IMS localization for one electron and a row of nuclei

(a) One electron has H = −∇² − Σ2Zᵢ/rᵢ in Rydberg units, with fixed charges Z = (2, 3) on a line at x = (0, 6). Enclose its lowest energy E₀, without the nuclei's repulsion.
(b) As in (a), with x = (0, 12).
(c) As in (a), with x = (0, 32).

Bounds are rounded outwards (lower ones down, upper ones up), and each ramp's cost is rounded up. Percentage gaps come from the rounded numbers as printed.

(a) Sharing the kinetic energy in proportion to the charges gives the united atom's energy. The united atom gives E₀ ≥ −(2 + 3)² = −25. To use the distances, write H = ΣJHJ − Σ|∇J|² for cut-offs J on overlapping slabs, with ΣJ² = 1. A cosine ramp of width w costs π²/(4w²) < 5/(2w²), and a slab pays for its narrower ramp. With the kinetic energy a slab's own nucleus gives at least −Z², and each other one at least −2Z over its distance from the slab.

With the ramp on [3, 5], the slabs give
  around x = 0: −4 − 6 − 5/8 = −85/8 > −10.63
  around x = 6: −9 − 4/3 − 5/8 = −263/24 > −10.96
and E₀ is at least the least of these.

The 1s state of charge Z has ⟨1/r⟩ = 1/R − (1/R + Z)e^(−2ZR) about a point at distance R. The 1s state at x = 6 gives E₀ ≤ −9 − 2/3 + 38e^(−36)/3 < −9.66.

So −10.96 ≤ E₀ ≤ −9.66, a gap of 13% of the upper bound's size.

(b) The united atom gives E₀ ≥ −(2 + 3)² = −25.

With the ramp on [6, 10], the slabs give
  around x = 0: −4 − 3 − 5/32 = −229/32 > −7.16
  around x = 12: −9 − 2/3 − 5/32 = −943/96 > −9.83
and E₀ is at least the least of these.

The 1s state at x = 12 gives E₀ ≤ −9 − 1/3 + 37e^(−72)/3 < −9.33.

So −9.83 ≤ E₀ ≤ −9.33, a gap of 5.4% of the upper bound's size.

(c) The united atom gives E₀ ≥ −(2 + 3)² = −25.

With the ramp on [22, 30], the slabs give
  around x = 0: −4 − 3 − 5/128 = −901/128 > −7.040
  around x = 32: −9 − 2/11 − 5/128 = −12983/1408 > −9.221
and E₀ is at least the least of these.

The 1s state at x = 32 gives E₀ ≤ −9 − 1/8 + 97e^(−192)/8 < −9.124.

So −9.221 ≤ E₀ ≤ −9.124, a gap of 1.1% of the upper bound's size.